Lowest level of an octomino with free, hard and attractive walls

· A · ·
· B C D
E F G ·
· H · ·

In the union of these 8 unit squares, a particle has the energy ∫|∇ψ|² + ∮αψ², so that ∂ψ/∂n + αψ = 0 on the boundary. Here α = −1 along the bottom of E and the left of AB; α = ∞ (hard, ψ = 0) along the left of H, the right of G and the bottom of G; and α = 0 (free, or Neumann) on every other wall. Bound the lowest eigenvalue λ, in the continuum, and decide its sign. Also bound s = ∫ψ² over the walls with α = −1, for the normalized ground state.

Bounds are rounded outwards (lower ones down, upper ones up). Gaps and the bounds on s come from the printed numbers.

Along a straight run of squares, the energy per unit probability is at least the lowest level of an interval with the same length and end coefficients.

direction | runs | length | α at the ends | level ≥
along x | A | 1 | −1, 0 | −1.440
along x | BCD | 3 | −1, 0 | −1.010
along x | EFG | 3 | 0, ∞ | 0.274
along x | H | 1 | 0, ∞ | 2.467
along y | ABFH | 4 | 0, 0 | 0
along y | CG | 2 | 0, ∞ | 0.616
along y | D | 1 | 0, 0 | 0
along y | E | 1 | −1, 0 | −1.440

No square's two runs are cheaper than A's, so slicing gives λ ≥ −1.44.

From above, try a piecewise bilinear ψ with these corner values:

 · 16  9  ·  ·
 · 13  5  1  0
 1  4  2  0  0
 3  0  0  0  ·
 ·  0  0  ·  ·

Summed over A to H, ∫|∇ψ|² = (412 + 402 + 82 + 4 + 42 + 64 + 16 + 0)/6 = 511/3 and ∫ψ² = (4366 + 1488 + 184 + 4 + 156 + 112 + 16 + 0)/36 = 3163/18. The integral of ψ² is 293 where α = −1. So λ ≤ −2208/3163 ≤ −0.6980.

Hersch's method gives each shared edge its own number p, and adds p∫ψ² over that edge to the energy on one side and −p∫ψ² on the other, which changes nothing in total. Each square then separates into intervals with these Robin coefficients at their ends (α at walls), and λ is at least the lowest square's level. The table gives each interval's two coefficients and its ground state, with rounded constants and coordinates measured within the square, and adds up the exact levels, each rounded down.

square | x ends: ground state | y ends: ground state | level ≥
A | (−1, 0): cosh(1.20(1−x)) | (0.55, 0): cos(0.680(1−y)) | −1.440 + 0.462 = −0.978
B | (−1, 1.27): sinh(0.960(1−x) + 0.99) | (1.07, −0.55): sinh(0.242y + 0.23) | −0.922 − 0.059 = −0.981
C | (−1.27, 0.74): cosh(1.32(1−x) + 0.63) | (1.06, 0): cos(0.879(1−y)) | −1.748 + 0.772 = −0.976
D | (−0.74, 0): cosh(0.982(1−x)) | (0, 0): 1 | −0.964
E | (0, 0.55): cos(0.680x) | (−1, 0): cosh(1.20(1−y)) | 0.462 − 1.440 = −0.978
F | (−0.55, 1.25): sin(0.101(1−x) + 0.080) | (1.76, −1.07): sinh(0.990y + 0.64) | 0.010 − 0.982 = −0.972
G | (−1.25, ∞): sinh(0.888(1−x)) | (∞, −1.06): sinh(0.427y) | −0.789 − 0.183 = −0.972
H | (∞, 0): sin(πx/2) | (0, −1.76): cosh(1.85y) | 2.467 − 3.421 = −0.954

Hence λ ≥ −0.981, set by B. Subdividing tightens this. Each row below uses the optimal p on its grid for the lower bound, and Rayleigh–Ritz with piecewise biquadratic functions for the upper one. The best trial state's kinetic energy is 1.05. Graded parts grow as 1:3:5:… from both ends.

parts per side | numbers p | functions | lower | upper | gap/kinetic energy | time
1 | 8 | 41 | −0.978 | −0.873 | 10% | 6 ms
2 equal | 48 | 147 | −0.939 | −0.887 | 5.0% | 10 ms
4 graded | 224 | 551 | −0.916 | −0.895 | 2.0% | 30 ms
8 graded | 960 | 2127 | −0.9059 | −0.8986 | 0.70% | 90 ms
16 graded | 3968 | 8351 | −0.9024 | −0.8996 | 0.27% | 0.4 s

The attraction pulls λ below zero, which the bilinear trial state is the first to prove.

If α = −1 is changed to β, the old ground state shows that the new level is at most −0.8996 + (β + 1)s.

β | lower | upper | hence
−1.5 | −2.0830 | −2.0805 | s ≤ 2.37
−1.1 | −1.1062 | −1.1025 | s ≤ 2.07
−0.9 | −0.7159 | −0.7113 | s ≥ 1.83
−0.5 | −0.1036 | −0.0965 | s ≥ 1.59

The best biquadratic trial state has s = 1.95, with 97.4% along the left of AB and 2.6% along the bottom of E.